A particle in a convex octagon

The vertices are A(1, 0), B(2, 0), C(6, 1), D(7, 2), E(4, 4), F(3, 4), G(1, 3) and H(0, 2). Bound the lowest eigenvalue λ of the continuum −∇² with hard walls.

Bounds are rounded outwards (lower ones down, upper ones up), and mean energies are rounded up. Gaps and errors come from the printed bounds.

Each side has a linear function d that vanishes on it, and a point's distance from it is d/|∇d|.

side | function | length | value at (3, 2) | length/distance
AB | d₁ = y | 1 | 2 | 1/2
BC | d₂ = 4y + 2 − x | √17 | 7 | 17/7
CD | d₃ = y + 5 − x | √2 | 4 | 1/2
DE | d₄ = 20 − 2x − 3y | √13 | 8 | 13/8
EF | d₅ = 4 − y | 1 | 2 | 1/2
FG | d₆ = x + 5 − 2y | √5 | 4 | 5/4
GH | d₇ = x + 2 − y | √2 | 3 | 2/3
HA | d₈ = 2x + y − 2 | √5 | 6 | 5/6

The area is S = 18, the perimeter P = 17.0292, and the last column adds up to Q = 8.3036. As d₂ + 2d₅ + d₆ = 15, the inradius is R ≤ 15/(√17 + 2 + √5) ≤ 1.795. With j = 2.4048255… the first zero of J₀, the classical inequalities for convex regions give:

name | inequality | bound
Hersch | λ ≥ (π/2R)² | 0.7657
Makai | λ ≥ (πP/4S)² | 0.5521
Faber–Krahn | λ ≥ πj²/S | 1.009
Pólya–Szegő | λ ≤ j²Q/2S | 1.334
Pólya | λ ≤ (πP/2S)² | 2.209

Next, |∇ψ|² = (1/5)(∂xψ − 2∂yψ)² + (1/5)(2∂xψ + ∂yψ)². The longest chords in these directions are (5/3)×(1, −2) (between F and (14/3, 2/3)) and (18/7)×(2, 1) (between A and (43/7, 18/7)). On a chord t×v, the squared derivative along v costs at least π²/t², so λ ≥ π²(9/125 + 49/1620) ≥ 1.009.

Barta's bound is the infimum of −∇²φ/φ for a positive φ. With φ = d₁^0.6 d₂^0.4 d₃^0.6 d₄^0.9 d₅^0.1 d₆^0.4 d₇^0.6 d₈^0.6 that ratio is

0.24/d₁² + 4.08/d₂² + 0.48/d₃² + 1.17/d₄² + 0.09/d₅² + 1.2/d₆² + 0.48/d₇² + 1.2/d₈² − 1.92/(d₁d₂) − 0.72/(d₁d₃) + 3.24/(d₁d₄) + 0.12/(d₁d₅) + 0.96/(d₁d₆) + 0.72/(d₁d₇) − 0.72/(d₁d₈) − 2.4/(d₂d₃) + 7.2/(d₂d₄) + 0.32/(d₂d₅) + 2.88/(d₂d₆) + 2.4/(d₂d₇) − 0.96/(d₂d₈) + 1.08/(d₃d₄) + 0.12/(d₃d₅) + 1.44/(d₃d₆) + 1.44/(d₃d₇) + 0.72/(d₃d₈) − 0.54/(d₄d₅) − 2.88/(d₄d₆) − 1.08/(d₄d₇) + 7.56/(d₄d₈) − 0.16/(d₅d₆) − 0.12/(d₅d₇) + 0.12/(d₅d₈) − 1.44/(d₆d₇) − 0.72/(d₇d₈).

Exact Bernstein coefficients on 41 triangles show it to be at least 0.904. At (3.8, 3.79), where d = (3.79, 13.36, 4.99, 1.03, 0.21, 1.22, 2.01, 9.39), it is 0.9059. This bound is below Faber–Krahn's.

Crouzeix–Raviart elements prove λ₂ ≥ 2.27, so Temple's bound is mean − variance/(2.27 − mean). The trial states are d₁d₂d₃d₄d₅d₆d₇d₈ times a polynomial. The mean energy and variance below belong to the polynomial that is best for Temple, and Rayleigh's upper bound has its own.

degree | terms | mean | variance | Temple | Rayleigh | gap/Rayleigh | time
0 | 1 | 1.470 | 1.84 | no bound | 1.470 | – | 6 ms
1 | 3 | 1.418 | 1.79 | no bound | 1.414 | – | 7 ms
2 | 6 | 1.340 | 1.29 | no bound | 1.279 | – | 9 ms
4 | 15 | 1.380 | 0.895 | 0.374 | 1.235 | 70% | 10 ms
6 | 28 | 1.403 | 0.7055 | 0.589 | 1.221 | 52% | 20 ms
8 | 45 | 1.385 | 0.599 | 0.708 | 1.2155 | 42% | 40 ms

Lehmann–Goerisch with 1111 quintic finite-element functions gives 1.211679 ≤ λ ≤ 1.211681. Measured from the latter, Temple's error at degree 8 is about 130 times Rayleigh's. At B, with 166.0°, ψ grows as r^1.08, but these polynomials as r².